The Hartree–Fock weight in hypofluorous acid, from energy moments

Hypofluorous acid, HOF, lies in the yz plane, with z pointing from O to F and H on the +y side. It has O–H = 0.97 Å, O–F = 1.42 Å and ∠HOF = 98°. Ĥ is the Coulomb Hamiltonian of 14 electrons (4 more are frozen) in 9 orbitals: 3a′² 4a′² 5a′² 1a″² 6a′² 7a′² 2a″² of Hartree–Fock (RHF) in cc-pVDZ, and the 2 virtual combinations closest to the STO-3G space. Its rounded integrals define a finite-basis problem, not the continuum one. Energies are in mEh, with totals counted from E(RHF) = −174.746 Eh. The Fock levels are 3a′ −1648 (75% on F), 4a′ −1311 (62% on O), 5a′ −772 (49% on O), 1a″ −717 (72% on F), 6a′ −679 (66% on F), 7a′ −599 (53% on F), 2a″ −536 (72% on O), 8a′ 268 (58% on O) and 9a′ 494 (64% on H). Percentages are uncertified weights of orbitals on atoms and, below, of vectors in excitations i → a of the RHF determinant (only the largest are listed).

ψ is the lowest of 302 ¹A′ states (in Cs), with energy E₀. Bound w = |⟨Φ|ψ⟩|², for the RHF determinant Φ, from its Lanczos coefficients a_k (diagonal) and b_k, which encode its energy moments, and a sharp floor under the second level. Bounds are rounded outwards. Widths are taken from the printed bounds; other table entries, intermediate steps and diagnostics use unrounded values.

As exceptions, (V/D)², the share of the variance and the share of the slack come from the printed numbers.

The second ¹A′ level (72% 7a′ → 8a′), rounded down, is β = 220. A verified Cholesky factorization of Ĥ − β plus a rank-one term proves that only ψ lies below it (this step needs the whole matrix, and is not timed below). So w is Φ's whole weight below 220. These are the heaviest excitations in ψ, each with the norm V and mean energy D of its part of ĤΦ, and the first-order weight (V/D)² (all uncertified):
excitation | coupling V | energy D | (V/D)² | weight in ψ
6a′² → 8a′² | 179 | 1101 | 0.026 | 0.021
6a′ 7a′ → 8a′² | 89 | 938 | 0.0090 | 0.0070
5a′ 6a′ → 8a′² | 77 | 1052 | 0.0054 | 0.0037
5a′ 7a′ → 9a′² | 87 | 2110 | 0.0017 | 0.0030
5a′² → 9a′² | 88 | 2009 | 0.0019 | 0.0024

Their V² make up 46% of the variance, b₁² = 365.95². With a₁ = 0, Cantelli's inequality gives w ≥ 220²/(220² + 365.95²) ≈ 0.265. Next, a₂ = 1854.33, so the Ritz values are 927.165 ∓ √(927.165² + 365.95²) = −69.61 and 1923.94. As E₀ is below the first, averaging (Ĥ − 1923.94)² in Φ gives w ≤ (365.95² + 1923.94²)/1993.55² ≈ 0.966 (Gauss). For the other side, the pivots of the Lanczos matrix minus β start from d₁ = −220, with d₂ = 1854.33 − 220 + 365.95²/220 = 2243.1. Closing the chain with a* = β + b₂²/d₂ = 220 + 784.04²/2243.1 = 494.0 makes β an eigenvalue, with the levels −133, 220 and 2261.4 (Gauss–Radau) and the lowest eigenvector (1, −0.3634, 0.4544). No spectrum with these moments has less weight below β (Chebyshev–Markov–Stieltjes), so w ≥ 1/(1 + 0.3634² + 0.4544²) ≈ 0.747.

Repeating this for 10 steps (0.8 ms to find a_k and b_k), the lowest levels also enclose E₀ (Lehmann, Ritz). The last column uses the uncertified w = 0.94316:
k | a_k | b_k | d_k | a* | E₀ ≥ | E₀ ≤ | w ≥ | w ≤ | width/(1 − w)
1 | 0 | 366 | −220 | −389 | −608.8 | 0 | 0.265 | 1 | 13
2 | 1854 | 784 | 2243 | 494 | −133.0 | −69.6 | 0.747 | 0.966 | 3.9
3 | 2380 | 1053 | 1886 | 808 | −92.3 | −79.5 | 0.889 | 0.951 | 1.1
4 | 3100 | 1332 | 2292 | 994 | −84.5 | −81.4 | 0.928 | 0.947 | 0.33
5 | 3045 | 1434 | 2051 | 1222 | −82.83 | −81.92 | 0.9383 | 0.9444 | 0.11
6 | 3565 | 1638 | 2343 | 1365 | −82.37 | −82.07 | 0.9414 | 0.9437 | 0.040
7 | 3580 | 1912 | 2215 | 1871 | −82.25 | −82.12 | 0.9423 | 0.9434 | 0.019
8 | 4767 | 1923 | 2896 | 1496 | −82.192 | −82.149 | 0.94287 | 0.94327 | 0.0070
9 | 3820 | 1724 | 2323 | 1499 | −82.173 | −82.157 | 0.94305 | 0.94322 | 0.0030
10 | 3532 | 1640 | 2033 | 1543 | −82.1661 | −82.1604 | 0.943119 | 0.943185 | 0.0012

At k = 3, 87% of the slack is in the lower bound, whose spectrum puts 0.072 at 220. The true second level has 3.3×10⁻⁵, and the heaviest excited levels have 0.0038 at 629 (45% 6a′ → 8a′), 0.0076 at 896 (40% 6a′ 7a′ → 8a′²) and 0.010 at 1192 (27% 4a′ → 8a′), uncertified. Lowering β to 69 or −22 would leave w ≥ 0.767 or 0.377. Knowing E₀ = −82.16 would give Eckart's w ≥ 220/302.16 ≈ 0.728, and Gordon's w ≤ 1/(1 + (82.16/365.95)²) ≈ 0.953, and then [0.913, 0.946] at k = 2, [0.9372, 0.9438] at k = 3 and [0.9416, 0.9434] at k = 4.

Varying O–F, with new orbitals each time:
O–F | b₁ | a₂ | b₂ | β | w ≥ (Cantelli) | w at k = 2 | w later | heaviest excitation
1.20 Å | 362 | 2369 | 816 | 474 | 0.631 | [0.918, 0.979] | [0.9673, 0.9705] at k = 4 | 0.66% 6a′² → 9a′²
1.42 Å | 366 | 1854 | 784 | 220 | 0.265 | [0.747, 0.966] | [0.9414, 0.9437] at k = 6 | 2.1% 6a′² → 8a′²
1.70 Å | 368 | 1538 | 865 | 34 | 0.008 | [0.233, 0.952] | [0.8791, 0.8812] at k = 9 | 8.3% 7a′² → 8a′²
1.90 Å | 369 | 1420 | 912 | −49 | none | [0.016, 0.944] | [0.8168, 0.8205] at k = 10 | 14% 7a′² → 8a′²
2.30 Å | 375 | 1288 | 971 | −150 | none | [0, 0.933] | [0.6865, 0.6905] at k = 14 | 24% 7a′² → 8a′²

So w falls at each step from 1.20 Å to 2.30 Å.